Lower bounds from spin-reflection positivity for a heptagonal bipyramid in the attractive Hubbard model

The nine sites have one orbital each, and the 21 bonds are 1–2–…–8, 1–7, 1–8, 1–9, 2–8, 2–9, 3–8, 3–9, 4–8, 4–9, 5–8, 5–9, 6–8, 6–9 and 7–9. The Hamiltonian is H = −t Σ hᵢⱼ + U Σ nᵢ↑nᵢ↓, where hᵢⱼ = Σσ (c†ᵢσ cⱼσ + h.c.) hops along a bond. Here t = −1 and U = −6, so energies are in units of |t|.

E(N) is the lowest energy of this finite lattice model with N electrons. We certify E(8) and its even neighbours.

Bounds are rounded outwards (lower ones down, upper ones up), unless marked ≈. Differences and percentages come from the printed numbers, and errors marked < are rounded up.

Every multiplet of 8 electrons has a state with four of each spin. Its amplitudes form a 126×126 matrix W, indexed by the up and down occupations a and b. H acts as L(W) = TW + WT + D∘W, where T is the one-body operator for four spinless fermions, ∘ multiplies entries and D(a, b) = −6a·b. So D is minus a Gram matrix.

Replacing a Hermitian W by |W| can't raise that term and changes no other, so some lowest state has W₀ ⪰ 0 (Lieb). If W ≻ 0 and L(W) ⪰ eW, then E(8) tr(W₀W) = tr(W₀L(W)) ≥ e tr(W₀W). This matrix form of Barta's bound needs only 126×126 factorizations for 15,876 amplitudes. The one-electron levels are −2.873, −1.802 (twice), −0.445 (twice), 0, 1.247 (twice) and 4.873. W = 1 has L(W) = 2T − 24, so the lowest four give e ≈ 2×(−6.922) − 24 = −37.844. The best determinant found gives −28.39345 and a converged Lanczos vector −30.05779. Errors below are measured from the latter, as shares of the correlation energy between the two, 1.66434.

The matrix exp(−βT) is a number-projected BCS state, and multiplying its entries by exp(−gD), a Gutzwiller factor, keeps it positive. With tr W² = 1 and δ = 10⁻⁷ added to the diagonal, the largest e and the Rayleigh quotient bracket E(8) (a dash is below −100):

β | g = 0 | g = 0.05 | g = 0.1 | g = 0.2 | g = 0.3
0.15 | [−33.3, −28.6] | [−34.2, −27.8] | [−35.0, −27.1] | [−36.1, −25.8] | [−36.9, −25.0]
0.3 | [−41, −29.70] | [−31.9, −29.46] | [−33.0, −28.7] | [−34.8, −27.1] | [−36.0, −25.8]
0.4 | [−70, −29.60] | [−31.04, −29.82] | [−32.0, −29.37] | [−34.0, −27.7] | [−35.5, −26.2]
0.7 | [–, −28.4] | [−43, −29.72] | [−31.1, −29.95] | [−32.6, −28.6] | [−34.4, −26.9]
1.5 | [–, −26.4] | [−63, −28.4] | [−39.2, −29.51] | [−33.2, −29.22] | [−33.5, −27.6]
3 | [–, −25.7] | [−73, −27.8] | [−47, −29.15] | [−37.7, −29.25] | [−36.1, −27.7]

The best lower bound here, at β = 0.4 and g = 0.05, errs by 59%, and the best upper bound, at β = 0.7 and g = 0.1, by 6.5%. Lanczos vectors grown from W = 1 needn't be positive, so δ is tuned for their lower bounds.

steps | least eigenvalue of W | δ | E(8) ≥ | error | E(8) ≤ | error
4 | −0.007 | 0.03 | −31.62 | 94% | −29.759 | 18%
8 | 0.005 | 0.01 | −30.67 | 37% | −30.031 | 1.6%
12 | 0.005 | 0.003 | −30.34 | 17% | −30.0542 | 0.22%
16 | 0.005 | 0.001 | −30.18 | 7.3% | −30.0566 | 0.071%
24 | 0.005 | 10⁻⁴ | −30.0674 | 0.58% | −30.05779 | <0.0007%

After 63 Lanczos steps, W's eigenvalues begin 0.435, 0.435, 0.283, 0.207 and 0.207. With δ = 10⁻⁷ it proves −30.05780 ≤ E(8) ≤ −30.05779, in 0.06 s. Other sectors go the same way.

N | size of W | free electrons | E(N) ≥ | E(N) ≤ | E(N) − E(N − 2)
2 | 9 | −5.746 | −8.4427 | −8.4426 | –
4 | 36 | −9.350 | −15.9586 | −15.9585 | [−7.5160, −7.5158]
6 | 84 | −12.954 | −23.2298 | −23.2297 | [−7.2713, −7.2711]
8 | 126 | −13.844 | −30.0578 | −30.0577 | [−6.8281, −6.8279]
10 | 126 | −14.734 | −36.5490 | −36.5489 | [−6.4913, −6.4911]
12 | 84 | −14.734 | −42.6541 | −42.6540 | [−6.1052, −6.1050]

So at N = 8 the next pair costs 0.3366 to 0.3370 more than the last, against 0.000 for free electrons.